What the relaxed density matrices get wrong

Example 1: triazene with its N1–N2 bond stretched to 2.70 Å, in STO-3G

Triazene (H₃N₃, SMILES NN=N, with its heavy atoms numbered from the left), with its N1–N2 bond stretched from 1.32 to 2.70 Å. Its nuclei are fixed at these points, in Å:
N1 0.568 −1.789 0
N2 −0.752 0.566 0
N3 −0.171 1.635 0
H4 1.589 −1.839 0
H5 0.026 −2.635 0
H6 0.871 1.587 0
We keep 18 electrons in 15 localized RHF/STO-3G orbitals, and freeze 6 core electrons. Filled in Hartree–Fock: 1 = p(N1), 2 = σ(N1–N2), 3 = σ(N1–H4), 4 = σ(N1–H5), 5 = sp(N2), 6 = σ(N2–N3), 7 = π(N2–N3), 8 = sp(N3), 9 = σ(N3–H6). Empty: 10 = σ*(N1–N2–N3), 11 = σ*(N1–H4), 12 = σ*(N1–H5), 13 = σ*(N2–N3), 14 = π*(N2–N3), 15 = σ*(N3–H6).

H is the Hamiltonian in these orbitals, defined by its integrals rounded to doubles, and E₀ is its lowest singlet energy, in this finite basis and not the continuum. Energies are in millihartree, measured from the Hartree–Fock energy, rounded to −162.56714 hartree. Hartree–Fock means the solution that our iterations reach, which need not be the lowest. Bounds are proved, rounding errors included, and other numbers are only computed. The bounds are rounded outwards, and the windows between them come from the printed numbers. A solve can stop short of its optimum, usually by under 0.1 millihartree, so two solves of the same program can differ slightly.

A lower bound L comes from a semidefinite program that writes H − L as a sum of squares, plus terms that vanish at this electron number and spin. The P, Q and G conditions supply the squares O†O in which O is a sum of terms a_p a_q (P), of terms a†_p a†_q (Q), or of terms a†_p a_q and a constant (G). The T2′ condition supplies (C + u)†(C + u) + (C + v)(C + v)†, whose three-body parts cancel. Here C is a sum of cubic terms a†_p a_q a_r, and u and v are sums of single annihilators. The T1 condition supplies C†C + CC† with C a sum of terms a_p a_q a_r. For a singlet, T1 and T2′ each split by the spin of C, into a doublet and a quartet part. The quartet part of T2′ has no u or v, so it is plain T2. The dual program minimizes the energy over one- and two-electron density matrices that give the vanishing terms a zero mean and no allowed square a negative one. No real state need have these relaxed density matrices. A square's mean is a quadratic form in its coefficients, so each condition says that this form's matrix has no negative eigenvalue. To write it, we normal-order the terms with respect to Hartree–Fock, and count distinct products of spin-orbital operators as orthonormal.

An upper bound comes from a trial state, for which we try two or more choices of orbitals and starting point, suggested by a rough solve with the whole T2′ doublet, and keep the most promising. Apart from the bound, we compute the state's second-order perturbation correction, from a random sample of its terms if there are too many to sum. After the rough solve, each solve starts near the trial state's density matrices or from an earlier solution, so a relaxed value that hardly affects the lower bound can stay too close to the trial state's.

A selected-CI trial state of about 2 million determinants in natural orbitals gives E₀ ≤ −427.5, and second-order perturbation theory would lower its energy by less than 0.01. In the tables of lower bounds, each row adds its own conditions to P, Q and G. T2′ there means its doublet part. Some rows restrict the index triples pqr of C, but not u and v. Occupied means filled in Hartree–Fock. Before the bound comes the lowest eigenvalue of the added matrix at the relaxed density matrices of P, Q and G, in thousandths. A negative eigenvalue is a violation, and any above −0.05 is shown as 0.
conditions | T2′ triples | lowest eigenvalue | E₀ ≥ | window
(a) P, Q and G alone | 0 | – | −476.6 | 49.1
(b) T1 | – | −15.3 | −457.3 | 29.8
(c) T2 quartet | – | −19.3 | −456.1 | 28.6
(d) T2′ with q and r occupied | 1215 | −10.9 | −467.6 | 40.1
(e) T2′ with at least one index occupied | 3159 | −41.2 | −432.6 | 5.1
(f) T2′ in full | 3375 | −43.0 | −430.1 | 2.6

To see how each relaxation gets below the truth, we compare its density matrices with the trial state's, which are themselves only approximate. Write H as its Hartree–Fock energy plus the Fock operator and the repulsion, both normal-ordered with respect to Hartree–Fock. The class (pq|rs) holds the repulsion's terms that move one electron from q to p and another from s to r, and their adjoints, where f is a filled spin orbital and e an empty one. These are their means.
part of H | trial state | (a) | (b) | (c) | (d) | (e) | (f)
Fock operator | 645.5 | 709.0 | 691.5 | 697.2 | 701.7 | 658.0 | 653.7
(fe|fe), double excitations | −311.6 | −394.2 | −360.4 | −356.0 | −369.0 | −320.4 | −316.6
(fe|ef), exchange between a hole and a particle | 202.0 | 236.1 | 223.2 | 220.5 | 232.5 | 205.6 | 203.2
(ff|ee), attraction between a hole and a particle | −1291.4 | −1523.0 | −1465.1 | −1448.2 | −1479.9 | −1309.6 | −1306.9
(ff|ff), scattering of two holes | 323.9 | 432.4 | 400.3 | 389.7 | 410.8 | 329.6 | 327.9
(ee|ee), scattering of two particles | 332.9 | 425.3 | 410.5 | 393.4 | 409.0 | 338.7 | 338.4
(ff|fe), a hole making a particle–hole pair | −282.4 | −300.9 | −295.6 | −293.9 | −301.4 | −283.2 | −282.9
(ee|fe), a particle making a particle–hole pair | −46.4 | −61.2 | −61.7 | −58.7 | −71.5 | −51.8 | −48.3
total, before rounding | −427.6 | −476.6 | −457.3 | −456.0 | −467.8 | −432.9 | −431.4
A total can fall slightly below its proved lower bound, as the relaxed density matrices aren't fully converged.

The Fock operator charges for moving electrons. These are the changes in occupation from Hartree–Fock, in thousandths.
orbital | trial state | (a) | (b) | (c) | (d) | (e) | (f)
1 p(N1) | −1000 | −975 | −991 | −987 | −983 | −996 | −999
2 σ(N1–N2) | −333 | −334 | −335 | −338 | −339 | −333 | −332
3 σ(N1–H4) | −20 | −25 | −21 | −23 | −23 | −21 | −21
4 σ(N1–H5) | −19 | −24 | −20 | −22 | −22 | −20 | −20
5 sp(N2) | −16 | −26 | −27 | −24 | −23 | −17 | −17
6 σ(N2–N3) | −20 | −26 | −24 | −24 | −23 | −21 | −21
7 π(N2–N3) | −102 | −116 | −110 | −115 | −113 | −105 | −105
8 sp(N3) | −45 | −64 | −59 | −58 | −62 | −50 | −48
9 σ(N3–H6) | −33 | −43 | −38 | −40 | −40 | −35 | −34
10 σ*(N1–N2–N3) | 1278 | 1237 | 1245 | 1251 | 1234 | 1269 | 1275
11 σ*(N1–H4) | 37 | 41 | 40 | 40 | 42 | 38 | 37
12 σ*(N1–H5) | 34 | 38 | 38 | 38 | 40 | 35 | 34
13 σ*(N2–N3) | 30 | 35 | 36 | 35 | 39 | 32 | 31
14 π*(N2–N3) | 110 | 163 | 151 | 155 | 156 | 119 | 116
15 σ*(N3–H6) | 100 | 116 | 113 | 112 | 117 | 105 | 102

Next we sort the amplitudes ⟨a†_a↑ a†_b↓ a_j↓ a_i↑⟩ of the double excitations by their size in the trial state. The entries are the sums of their squares, in thousandths.
size (leaving out those under 0.0003) | number | trial state | (a) | (b) | (c) | (d) | (e) | (f)
over 0.03 | 8 | 58.1 | 72.1 | 66.2 | 65.1 | 67.1 | 58.9 | 59.1
0.01 to 0.03 | 53 | 16.5 | 32.5 | 25.2 | 25.6 | 27.7 | 17.7 | 17.2
0.003 to 0.01 | 143 | 5.06 | 14.9 | 10.0 | 9.93 | 10.3 | 5.52 | 5.30
0.001 to 0.003 | 208 | 0.69 | 3.7 | 2.2 | 1.9 | 2.2 | 0.76 | 0.73
0.0003 to 0.001 | 278 | 0.097 | 1.6 | 0.63 | 0.51 | 0.41 | 0.12 | 0.11

Last, in each class, some of the single means that P, Q and G get most wrong. Each is of a†_p↑ a†_r↓ a_s↓ a_q↑, normal-ordered and in thousandths, and comes after its coefficient (pq|rs) in H.

Double excitations:
p,q,r,s | (pq|rs) | trial state | (a) | (b) | (c) | (d) | (e) | (f)
6,13,6,13: σ(N2–N3), σ*(N2–N3), σ(N2–N3), σ*(N2–N3) | 158 | −49.5 | −67.4 | −61.8 | −56.5 | −60.8 | −50.3 | −50.2
8,13,8,13: sp(N3), σ*(N2–N3), sp(N3), σ*(N2–N3) | 40 | −14.7 | −31.9 | −25.8 | −23.5 | −19.5 | −15.5 | −15.1
8,13,8,15: sp(N3), σ*(N2–N3), sp(N3), σ*(N3–H6) | 28 | −11.6 | −36.0 | −25.3 | −24.6 | −17.5 | −12.6 | −12.3
8,14,9,14: sp(N3), π*(N2–N3), σ(N3–H6), π*(N2–N3) | 17 | −4.6 | −25.2 | −15.5 | −12.2 | −24.7 | −5.3 | −5.0
9,15,9,15: σ(N3–H6), σ*(N3–H6), σ(N3–H6), σ*(N3–H6) | 159 | −81.8 | −100.5 | −90.2 | −88.7 | −92.7 | −83.2 | −82.3

Exchange between a hole and a particle:
p,q,r,s | (pq|rs) | trial state | (a) | (b) | (c) | (d) | (e) | (f)
1,10,10,1: p(N1), σ*(N1–N2–N3), σ*(N1–N2–N3), p(N1) | 20 | 280.2 | 269.1 | 272.0 | 263.1 | 264.0 | 273.2 | 277.2
1,14,14,1: p(N1), π*(N2–N3), π*(N2–N3), p(N1) | 0 | 4.8 | 23.1 | 14.9 | 15.1 | 27.7 | 11.4 | 9.0
10,1,1,15: σ*(N1–N2–N3), p(N1), p(N1), σ*(N3–H6) | −4 | −70.9 | −80.4 | −76.5 | −73.0 | −76.6 | −71.1 | −71.1

Attraction between a hole and a particle:
p,q,r,s | (pq|rs) | trial state | (a) | (b) | (c) | (d) | (e) | (f)
2,2,14,14: σ(N1–N2), σ(N1–N2), π*(N2–N3), π*(N2–N3) | 349 | −9.6 | −19.4 | −17.2 | −15.6 | −21.4 | −10.5 | −10.0
2,7,14,10: σ(N1–N2), π(N2–N3), π*(N2–N3), σ*(N1–N2–N3) | −10 | 14.4 | 26.1 | 19.5 | 23.3 | 24.4 | 15.3 | 15.4

Scattering of two holes:
p,q,r,s | (pq|rs) | trial state | (a) | (b) | (c) | (d) | (e) | (f)
1,2,2,1: p(N1), σ(N1–N2), σ(N1–N2), p(N1) | 26 | 157.5 | 149.5 | 150.1 | 151.2 | 150.5 | 154.3 | 154.7
7,1,1,7: π(N2–N3), p(N1), p(N1), π(N2–N3) | 0 | −0.6 | 7.3 | 0.2 | 2.6 | 4.1 | 0.6 | −0.3
8,8,8,8: sp(N3), sp(N3), sp(N3), sp(N3) | 751 | 1.9 | 9.2 | 6.7 | 5.3 | 5.9 | 2.3 | 2.1
9,9,9,9: σ(N3–H6), σ(N3–H6), σ(N3–H6), σ(N3–H6) | 691 | 7.8 | 13.6 | 10.2 | 9.5 | 11.8 | 8.4 | 7.8

Scattering of two particles:
p,q,r,s | (pq|rs) | trial state | (a) | (b) | (c) | (d) | (e) | (f)
10,10,10,10: σ*(N1–N2–N3), σ*(N1–N2–N3), σ*(N1–N2–N3), σ*(N1–N2–N3) | 463 | 327.7 | 309.5 | 311.7 | 317.3 | 312.5 | 327.3 | 327.4
14,14,10,10: π*(N2–N3), π*(N2–N3), σ*(N1–N2–N3), σ*(N1–N2–N3) | 407 | 38.5 | 49.7 | 44.5 | 48.4 | 45.5 | 40.7 | 40.0
14,14,15,15: π*(N2–N3), π*(N2–N3), σ*(N3–H6), σ*(N3–H6) | 406 | 3.8 | 15.1 | 11.9 | 11.5 | 13.7 | 4.3 | 4.1
15,15,15,15: σ*(N3–H6), σ*(N3–H6), σ*(N3–H6), σ*(N3–H6) | 671 | 10.9 | 19.5 | 16.8 | 14.3 | 19.6 | 11.6 | 11.1

A hole making a particle–hole pair:
p,q,r,s | (pq|rs) | trial state | (a) | (b) | (c) | (d) | (e) | (f)
1,14,7,1: p(N1), π*(N2–N3), π(N2–N3), p(N1) | 0 | 30.7 | 53.1 | 40.3 | 44.2 | 48.2 | 31.6 | 31.8
1,15,8,1: p(N1), σ*(N3–H6), sp(N3), p(N1) | −1 | 22.5 | 32.7 | 30.1 | 24.7 | 23.7 | 23.5 | 22.9
1,5,13,1: p(N1), sp(N2), σ*(N2–N3), p(N1) | 0 | 8.5 | 20.4 | 18.6 | 18.3 | 12.4 | 8.5 | 8.7
11,1,1,3: σ*(N1–H4), p(N1), p(N1), σ(N1–H4) | 42 | −23.8 | −33.5 | −29.8 | −32.8 | −32.0 | −24.3 | −23.9

A particle making a particle–hole pair:
p,q,r,s | (pq|rs) | trial state | (a) | (b) | (c) | (d) | (e) | (f)
8,14,10,14: sp(N3), π*(N2–N3), σ*(N1–N2–N3), π*(N2–N3) | −6 | 1.2 | 11.0 | 4.3 | 6.9 | 6.6 | 4.5 | 1.5
9,15,10,15: σ(N3–H6), σ*(N3–H6), σ*(N1–N2–N3), σ*(N3–H6) | 33 | −17.2 | −25.9 | −21.5 | −21.2 | −33.6 | −19.2 | −17.7
10,10,10,2: σ*(N1–N2–N3), σ*(N1–N2–N3), σ*(N1–N2–N3), σ(N1–N2) | −33 | 201.2 | 193.6 | 195.0 | 195.2 | 194.2 | 198.1 | 200.2
14,10,10,7: π*(N2–N3), σ*(N1–N2–N3), σ*(N1–N2–N3), π(N2–N3) | 6 | −18.5 | −35.5 | −25.6 | −28.9 | −33.1 | −20.0 | −19.5

With P, Q and G alone, 15 of the 22 errors here that have a nonzero coefficient lower the energy. Over whole classes, that relaxation's errors are 63.5 in the Fock operator, −82.6 in the double excitations, 34.1 in the exchange, −231.6 + 108.5 + 92.4 = −30.7 in the attraction and scattering together, and −18.5 − 14.8 = −33.3 in the last two classes.

Example 2: trans-diazene with its N3–H4 bond stretched to 1.75 Å, in 6-31G

The definitions and methods carry over from above, with every symbol now referring to this example.

trans-diazene (H₂N₂, SMILES [H]/N=N/[H], with its heavy atoms numbered from the left), with its N3–H4 bond stretched from 1.04 to 1.75 Å. Its nuclei are fixed at these points, in Å:
H1 −0.627 −1.265 0
N2 0.174 −0.609 0
N3 −0.243 0.553 0
H4 1.111 1.661 0
We keep 12 electrons in 20 localized RHF/6-31G orbitals, and freeze 4 core electrons. Filled in Hartree–Fock: 1 = σ(H1–N2), 2 = sp(N2), 3 = σ(N2–N3), 4 = πz(N2–N3), 5 = sp(N3), 6 = σ(N3–H4). Empty: 7 = σ*(H1–N2), 8 = σ*(N2–N3), 9 = πz*(N2–N3), 10 = σ*(N3–H4). Outer (empty, and beyond the valence shells): 11 = s on H1; 12–15 = s, px, py, pz on N2; 16–19 = s, px, py, pz on N3; 20 = s on H4.

Energies are in millihartree, measured from the Hartree–Fock energy, rounded to −109.80788 hartree.

A selected-CI trial state of about 1.8 million determinants in localized orbitals gives E₀ ≤ −298.6, and second-order perturbation theory would lower its energy by 0.33. Occupied means filled in Hartree–Fock, and outer orbitals are the empty ones beyond the valence shells.
conditions | T2′ triples | lowest eigenvalue | E₀ ≥ | window
(a) P, Q and G alone | 0 | – | −370.9 | 72.3
(b) T2 quartet | – | −14.1 | −345.3 | 46.7
(c) T2′ with p empty and q and r occupied, or the reverse | 1680 | −20.4 | −351.3 | 52.7
(d) T2′ with at most one outer index | 4000 | −37.2 | −312.1 | 13.5
(e) T2′ in full | 8000 | −39.2 | −302.0 | 3.4

part of H | trial state | (a) | (b) | (c) | (d) | (e)
Fock operator | 388.1 | 522.8 | 499.4 | 546.8 | 430.0 | 404.2
(fe|fe), double excitations | −553.6 | −684.4 | −636.3 | −615.1 | −578.7 | −559.2
(fe|ef), exchange between a hole and a particle | 157.2 | 208.1 | 188.9 | 213.9 | 168.1 | 159.2
(ff|ee), attraction between a hole and a particle | −551.3 | −1043.8 | −913.3 | −1038.6 | −626.7 | −573.1
(ff|ff), scattering of two holes | 146.4 | 351.8 | 287.4 | 342.0 | 170.9 | 151.6
(ee|ee), scattering of two particles | 157.4 | 349.1 | 293.4 | 342.1 | 179.5 | 162.6
(ff|fe), a hole making a particle–hole pair | −6.0 | −29.3 | −18.0 | −61.2 | −13.8 | −8.4
(ee|fe), a particle making a particle–hole pair | −36.8 | −45.1 | −46.8 | −80.9 | −41.2 | −38.7
total, before rounding | −298.6 | −370.7 | −345.3 | −351.3 | −312.1 | −301.9

These are the changes in occupation from Hartree–Fock, in thousandths, for some of the orbitals.
orbital | trial state | (a) | (b) | (c) | (d) | (e)
1 σ(H1–N2) | −38 | −54 | −52 | −59 | −42 | −40
2 sp(N2) | −51 | −102 | −88 | −121 | −67 | −56
3 σ(N2–N3) | −28 | −35 | −34 | −36 | −29 | −29
4 πz(N2–N3) | −104 | −116 | −121 | −124 | −107 | −108
5 sp(N3) | −40 | −75 | −65 | −82 | −49 | −43
6 σ(N3–H4) | −214 | −244 | −247 | −275 | −230 | −218
7 σ*(H1–N2) | 32 | 49 | 46 | 48 | 35 | 33
8 σ*(N2–N3) | 32 | 41 | 40 | 42 | 34 | 33
9 πz*(N2–N3) | 102 | 161 | 152 | 192 | 114 | 108
10 σ*(N3–H4) | 253 | 282 | 285 | 329 | 267 | 260
11 outer s(H1) | 2.1 | 4.3 | 4.0 | 3.5 | 3.2 | 2.2
12 outer s(N2) | 6.0 | 9.3 | 8.4 | 8.2 | 7.6 | 6.2
13 outer px(N2) | 9 | 13 | 12 | 12 | 11 | 10

Next we sort the amplitudes ⟨a†_a↑ a†_b↓ a_j↓ a_i↑⟩ of the double excitations by their size in the trial state.
size (leaving out those under 0.0003) | number | trial state | (a) | (b) | (c) | (d) | (e)
over 0.03 | 22 | 141 | 168 | 155 | 159 | 145 | 142
0.01 to 0.03 | 105 | 26.8 | 55.4 | 44.0 | 40.3 | 30.5 | 27.9
0.003 to 0.01 | 402 | 13.6 | 38.4 | 26.9 | 22.6 | 16.3 | 14.3
0.001 to 0.003 | 917 | 3.32 | 18.9 | 10.1 | 7.84 | 4.42 | 3.57
0.0003 to 0.001 | 1246 | 0.48 | 5.8 | 2.7 | 1.6 | 0.74 | 0.54

Last, in each class, some of the single means that P, Q and G get most wrong.

Double excitations:
p,q,r,s | (pq|rs) | trial state | (a) | (b) | (c) | (d) | (e)
1,7,1,7: σ(H1–N2), σ*(H1–N2), σ(H1–N2), σ*(H1–N2) | 169 | −81.2 | −106.2 | −92.9 | −92.6 | −83.3 | −81.8
2,7,2,8: sp(N2), σ*(H1–N2), sp(N2), σ*(N2–N3) | 26 | −12.8 | −38.3 | −24.6 | −22.2 | −14.5 | −13.4
2,9,2,9: sp(N2), πz*(N2–N3), sp(N2), πz*(N2–N3) | 47 | −32.9 | −55.6 | −47.0 | −56.2 | −42.6 | −34.5
2,10,4,9: sp(N2), σ*(N3–H4), πz(N2–N3), πz*(N2–N3) | −40 | 30.5 | 52.0 | 40.6 | 41.8 | 33.4 | 31.5
4,10,6,9: πz(N2–N3), σ*(N3–H4), σ(N3–H4), πz*(N2–N3) | −10 | 29.4 | 52.4 | 43.6 | 37.9 | 30.7 | 31.2
5,9,5,9: sp(N3), πz*(N2–N3), sp(N3), πz*(N2–N3) | 65 | −45.1 | −77.1 | −64.5 | −74.1 | −57.1 | −46.8

Exchange between a hole and a particle:
p,q,r,s | (pq|rs) | trial state | (a) | (b) | (c) | (d) | (e)
1,9,9,6: σ(H1–N2), πz*(N2–N3), πz*(N2–N3), σ(N3–H4) | −3 | 0.7 | 4.8 | 2.9 | 5.9 | 1.2 | 0.9
2,9,9,6: sp(N2), πz*(N2–N3), πz*(N2–N3), σ(N3–H4) | −2 | −0.8 | −6.5 | −3.5 | −9.4 | −1.6 | −1.0
4,10,10,4: πz(N2–N3), σ*(N3–H4), σ*(N3–H4), πz(N2–N3) | 10 | −0.8 | −5.5 | −0.6 | −3.6 | −0.6 | −0.3

Attraction between a hole and a particle:
p,q,r,s | (pq|rs) | trial state | (a) | (b) | (c) | (d) | (e)
2,2,9,9: sp(N2), sp(N2), πz*(N2–N3), πz*(N2–N3) | 498 | −4.7 | −20.9 | −17.3 | −20.8 | −7.3 | −5.7
2,2,10,10: sp(N2), sp(N2), σ*(N3–H4), σ*(N3–H4) | 295 | −10.5 | −23.2 | −19.1 | −26.4 | −12.7 | −10.8
4,4,10,10: πz(N2–N3), πz(N2–N3), σ*(N3–H4), σ*(N3–H4) | 373 | −9.6 | −20.5 | −15.2 | −19.5 | −9.7 | −9.8
5,5,9,9: sp(N3), sp(N3), πz*(N2–N3), πz*(N2–N3) | 517 | −4.3 | −18.6 | −14.3 | −17.5 | −7.0 | −5.2

Scattering of two holes:
p,q,r,s | (pq|rs) | trial state | (a) | (b) | (c) | (d) | (e)
2,2,5,5: sp(N2), sp(N2), sp(N3), sp(N3) | 283 | 1.4 | 14.1 | 10.7 | 11.3 | 4.4 | 2.0
2,2,6,6: sp(N2), sp(N2), σ(N3–H4), σ(N3–H4) | 278 | 8.4 | 23.1 | 19.4 | 23.0 | 11.7 | 9.3
5,5,5,5: sp(N3), sp(N3), sp(N3), sp(N3) | 787 | 7.5 | 19.8 | 14.6 | 18.8 | 10.0 | 7.8

Scattering of two particles:
p,q,r,s | (pq|rs) | trial state | (a) | (b) | (c) | (d) | (e)
7,7,9,9: σ*(H1–N2), σ*(H1–N2), πz*(N2–N3), πz*(N2–N3) | 420 | 1.9 | 12.4 | 9.5 | 11.6 | 2.2 | 2.0
9,9,9,9: πz*(N2–N3), πz*(N2–N3), πz*(N2–N3), πz*(N2–N3) | 584 | 35.7 | 52.9 | 51.2 | 50.4 | 38.6 | 37.1
9,9,10,10: πz*(N2–N3), πz*(N2–N3), σ*(N3–H4), σ*(N3–H4) | 399 | 10.2 | 30.3 | 26.9 | 32.9 | 11.9 | 11.4
10,10,10,10: σ*(N3–H4), σ*(N3–H4), σ*(N3–H4), σ*(N3–H4) | 532 | 108.9 | 119.4 | 114.7 | 130.4 | 111.6 | 109.2

A hole making a particle–hole pair:
p,q,r,s | (pq|rs) | trial state | (a) | (b) | (c) | (d) | (e)
2,6,4,9: sp(N2), σ(N3–H4), πz(N2–N3), πz*(N2–N3) | −6 | 5.8 | 15.0 | 11.5 | 23.1 | 8.8 | 6.5
4,6,5,9: πz(N2–N3), σ(N3–H4), sp(N3), πz*(N2–N3) | −8 | −0.9 | −8.8 | −4.4 | −10.5 | −2.1 | −1.4

A particle making a particle–hole pair:
p,q,r,s | (pq|rs) | trial state | (a) | (b) | (c) | (d) | (e)
2,9,9,8: sp(N2), πz*(N2–N3), πz*(N2–N3), σ*(N2–N3) | 17 | 0.0 | −3.0 | −0.7 | −6.4 | −0.2 | −0.1
2,10,10,10: sp(N2), σ*(N3–H4), σ*(N3–H4), σ*(N3–H4) | 33 | −3.3 | −7.1 | −5.8 | −12.1 | −3.8 | −4.0
5,9,10,9: sp(N3), πz*(N2–N3), σ*(N3–H4), πz*(N2–N3) | 9 | −2.6 | −6.9 | −5.8 | −11.7 | −4.4 | −3.3
6,10,10,10: σ(N3–H4), σ*(N3–H4), σ*(N3–H4), σ*(N3–H4) | 19 | 9.9 | 13.5 | 12.5 | 15.8 | 10.0 | 10.3

With P, Q and G alone, 16 of the 26 errors here that have a nonzero coefficient lower the energy. Over whole classes, that relaxation's errors are 134.7 in the Fock operator, −130.8 in the double excitations, 50.9 in the exchange, −492.5 + 205.4 + 191.7 = −95.4 in the attraction and scattering together, and −23.3 − 8.3 = −31.6 in the last two classes.

Example 3: nitrosamine with its N2–O bond stretched to 1.40 Å, in 6-31G

The definitions and methods carry over from above, with every symbol now referring to this example.

Nitrosamine (H₂N₂O, SMILES NN=O, with its heavy atoms numbered from the left), with its N2–O bond stretched from 1.22 to 1.40 Å. Its nuclei are fixed at these points, in Å:
N1 0.104 −1.061 0
N2 −0.522 0.086 0
O 0.281 1.232 0
H4 1.124 −1.128 0
H5 −0.454 −1.9 0
We keep 18 electrons in 28 localized RHF/6-31G orbitals, and freeze 6 core electrons. Filled in Hartree–Fock: 1 = σ(N1–N2), 2 = πz(N1–N2), 3 = σ(N1–H4), 4 = σ(N1–H5), 5 = sp(N2), 6 = σ(N2–O), 7 = πz(N2–O), 8 = s(O), 9 = p(O). Empty: 10 = σ*(N1–N2), 11 = πz*(N1–N2–O), 12 = σ*(N1–H4), 13 = σ*(N1–H5), 14 = σ*(N2–O). Outer (empty, and beyond the valence shells): 15–18 = s, px, py, pz on N1; 19–22 = s, px, py, pz on N2; 23–26 = s, px, py, pz on O; 27 = s on H4; 28 = s on H5.

Energies are in millihartree, measured from the Hartree–Fock energy, rounded to −184.70128 hartree.

A selected-CI trial state of about 2 million determinants in localized orbitals gives E₀ ≤ −395.8, and second-order perturbation theory would lower its energy by 4.0. Occupied means filled in Hartree–Fock, and outer orbitals are the empty ones beyond the valence shells.
conditions | T2′ triples | lowest eigenvalue | E₀ ≥ | window
(a) P, Q and G alone | 0 | – | −513.7 | 117.9
(b) T1 | – | −16.2 | −482.5 | 86.7
(c) T2′ with at least two indices occupied | 5346 | −30.3 | −464.5 | 68.7
(d) T2′ in full | 21952 | −43.1 | −405.2 | 9.4

part of H | trial state | (a) | (b) | (c) | (d)
Fock operator | 464.2 | 685.2 | 648.4 | 666.2 | 507.5
(fe|fe), double excitations | −745.0 | −973.5 | −916.3 | −862.0 | −768.9
(fe|ef), exchange between a hole and a particle | 196.2 | 282.7 | 261.6 | 264.8 | 207.0
(ff|ee), attraction between a hole and a particle | −513.1 | −1348.1 | −1155.0 | −990.6 | −574.3
(ff|ff), scattering of two holes | 138.7 | 492.5 | 412.9 | 310.0 | 155.4
(ee|ee), scattering of two particles | 138.4 | 477.0 | 390.2 | 311.5 | 156.2
(ff|fe), a hole making a particle–hole pair | −31.8 | −63.5 | −63.3 | −62.2 | −37.3
(ee|fe), a particle making a particle–hole pair | −43.5 | −65.9 | −60.7 | −102.1 | −51.0
total, before rounding | −395.9 | −513.6 | −482.1 | −464.5 | −405.4
A total can fall slightly below its proved lower bound, as the relaxed density matrices aren't fully converged.

These are the changes in occupation from Hartree–Fock, in thousandths, for some of the orbitals.
orbital | trial state | (a) | (b) | (c) | (d)
1 σ(N1–N2) | −32 | −41 | −41 | −38 | −35
2 πz(N1–N2) | −52 | −92 | −84 | −95 | −61
3 σ(N1–H4) | −26 | −37 | −36 | −31 | −29
5 sp(N2) | −36 | −77 | −68 | −78 | −42
6 σ(N2–O) | −60 | −71 | −73 | −70 | −64
7 πz(N2–O) | −129 | −160 | −161 | −167 | −138
8 s(O) | −19 | −28 | −26 | −24 | −21
9 p(O) | −27 | −77 | −70 | −99 | −33
10 σ*(N1–N2) | 37 | 53 | 53 | 58 | 41
11 πz*(N1–N2–O) | 159 | 237 | 224 | 253 | 177
12 σ*(N1–H4) | 26 | 47 | 44 | 44 | 29
13 σ*(N1–H5) | 22 | 39 | 37 | 37 | 25
14 σ*(N2–O) | 70 | 93 | 97 | 102 | 76
15 outer s(N1) | 2.6 | 5.3 | 4.9 | 4.8 | 3.0
16 outer px(N1) | 3.3 | 6.0 | 5.5 | 5.5 | 3.8
23 outer s(O) | 9 | 14 | 12 | 12 | 9
24 outer px(O) | 13 | 17 | 16 | 16 | 13
27 outer s(H4) | 2.6 | 6.3 | 6.7 | 5.9 | 3.3

Next we sort the amplitudes ⟨a†_a↑ a†_b↓ a_j↓ a_i↑⟩ of the double excitations by their size in the trial state.
size (leaving out those under 0.0003) | number | trial state | (a) | (b) | (c) | (d)
over 0.03 | 13 | 69.4 | 103 | 92.5 | 90.1 | 70.7
0.01 to 0.03 | 145 | 39.9 | 76.5 | 65.7 | 55.4 | 42.7
0.003 to 0.01 | 722 | 21.0 | 69.9 | 51.9 | 36.4 | 23.8
0.001 to 0.003 | 1806 | 5.70 | 35.3 | 23.8 | 13.8 | 7.17
0.0003 to 0.001 | 3596 | 1.26 | 15.2 | 9.28 | 3.74 | 1.80

Last, in each class, some of the single means that P, Q and G get most wrong.

Double excitations:
p,q,r,s | (pq|rs) | trial state | (a) | (b) | (c) | (d)
2,11,2,11: πz(N1–N2), πz*(N1–N2–O), πz(N1–N2), πz*(N1–N2–O) | 100 | −76.6 | −110.9 | −99.2 | −105.7 | −78.6
2,11,5,12: πz(N1–N2), πz*(N1–N2–O), sp(N2), σ*(N1–H4) | −16 | 13.8 | 34.4 | 26.5 | 21.7 | 15.8
3,10,3,13: σ(N1–H4), σ*(N1–N2), σ(N1–H4), σ*(N1–H5) | −18 | 6.2 | 26.4 | 13.8 | 12.5 | 6.7
3,12,3,12: σ(N1–H4), σ*(N1–H4), σ(N1–H4), σ*(N1–H4) | 167 | −74.8 | −94.9 | −85.8 | −83.6 | −75.6
4,13,4,13: σ(N1–H5), σ*(N1–H5), σ(N1–H5), σ*(N1–H5) | 168 | −74.8 | −95.0 | −85.8 | −83.8 | −75.6
5,10,5,14: sp(N2), σ*(N1–N2), sp(N2), σ*(N2–O) | 27 | −16.4 | −38.1 | −30.2 | −24.3 | −17.6
6,11,7,14: σ(N2–O), πz*(N1–N2–O), πz(N2–O), σ*(N2–O) | −18 | 25.0 | 44.5 | 39.0 | 34.7 | 25.6
9,14,9,14: p(O), σ*(N2–O), p(O), σ*(N2–O) | 30 | −20.1 | −41.3 | −32.3 | −27.5 | −22.7

Exchange between a hole and a particle:
p,q,r,s | (pq|rs) | trial state | (a) | (b) | (c) | (d)
2,11,11,2: πz(N1–N2), πz*(N1–N2–O), πz*(N1–N2–O), πz(N1–N2) | 100 | 7.3 | 13.0 | 10.4 | 12.8 | 8.5
7,11,10,9: πz(N2–O), πz*(N1–N2–O), σ*(N1–N2), p(O) | 27 | 7.2 | 12.4 | 11.5 | 9.3 | 7.9
7,11,13,9: πz(N2–O), πz*(N1–N2–O), σ*(N1–H5), p(O) | 9 | 3.3 | 8.4 | 7.0 | 6.2 | 4.2
7,11,14,8: πz(N2–O), πz*(N1–N2–O), σ*(N2–O), s(O) | 20 | 4.8 | 9.6 | 7.1 | 7.5 | 4.9

Attraction between a hole and a particle:
p,q,r,s | (pq|rs) | trial state | (a) | (b) | (c) | (d)
2,2,11,11: πz(N1–N2), πz(N1–N2), πz*(N1–N2–O), πz*(N1–N2–O) | 422 | −10.8 | −28.7 | −23.7 | −25.6 | −12.8
7,7,11,11: πz(N2–O), πz(N2–O), πz*(N1–N2–O), πz*(N1–N2–O) | 445 | −28.6 | −45.5 | −44.1 | −41.1 | −30.5

Scattering of two holes:
p,q,r,s | (pq|rs) | trial state | (a) | (b) | (c) | (d)
2,2,2,2: πz(N1–N2), πz(N1–N2), πz(N1–N2), πz(N1–N2) | 575 | 11.1 | 25.2 | 22.1 | 20.5 | 11.6
2,2,7,7: πz(N1–N2), πz(N1–N2), πz(N2–O), πz(N2–O) | 273 | 2.8 | 16.7 | 9.4 | 9.5 | 4.2

Scattering of two particles:
p,q,r,s | (pq|rs) | trial state | (a) | (b) | (c) | (d)
11,11,11,11: πz*(N1–N2–O), πz*(N1–N2–O), πz*(N1–N2–O), πz*(N1–N2–O) | 562 | 38.2 | 58.4 | 64.1 | 59.2 | 40.8
11,11,12,12: πz*(N1–N2–O), πz*(N1–N2–O), σ*(N1–H4), σ*(N1–H4) | 316 | 2.2 | 14.2 | 11.8 | 9.3 | 3.1
11,11,14,14: πz*(N1–N2–O), πz*(N1–N2–O), σ*(N2–O), σ*(N2–O) | 522 | 11.6 | 23.0 | 23.9 | 18.5 | 13.0

A hole making a particle–hole pair:
p,q,r,s | (pq|rs) | trial state | (a) | (b) | (c) | (d)
2,2,2,11: πz(N1–N2), πz(N1–N2), πz(N1–N2), πz*(N1–N2–O) | 92 | −3.8 | −11.0 | −7.4 | −10.9 | −5.4
2,11,9,9: πz(N1–N2), πz*(N1–N2–O), p(O), p(O) | −58 | 0.9 | 6.0 | 3.2 | 8.1 | 1.5
7,7,7,11: πz(N2–O), πz(N2–O), πz(N2–O), πz*(N1–N2–O) | 117 | −20.1 | −26.9 | −25.5 | −27.0 | −22.5

A particle making a particle–hole pair:
p,q,r,s | (pq|rs) | trial state | (a) | (b) | (c) | (d)
2,14,11,14: πz(N1–N2), σ*(N2–O), πz*(N1–N2–O), σ*(N2–O) | −10 | 0.5 | 5.2 | 1.8 | 4.9 | 0.7
5,11,11,14: sp(N2), πz*(N1–N2–O), πz*(N1–N2–O), σ*(N2–O) | 19 | −0.6 | −5.1 | −2.5 | −4.0 | −0.9
5,12,11,11: sp(N2), σ*(N1–H4), πz*(N1–N2–O), πz*(N1–N2–O) | 26 | −1.7 | −6.6 | −4.6 | −4.4 | −2.3
7,11,11,11: πz(N2–O), πz*(N1–N2–O), πz*(N1–N2–O), πz*(N1–N2–O) | −65 | 18.8 | 24.3 | 25.2 | 25.9 | 20.9

With P, Q and G alone, 17 of the 26 errors here that have a nonzero coefficient lower the energy. Over whole classes, that relaxation's errors are 221.0 in the Fock operator, −228.5 in the double excitations, 86.5 in the exchange, −835.0 + 353.8 + 338.6 = −142.6 in the attraction and scattering together, and −31.7 − 22.4 = −54.1 in the last two classes.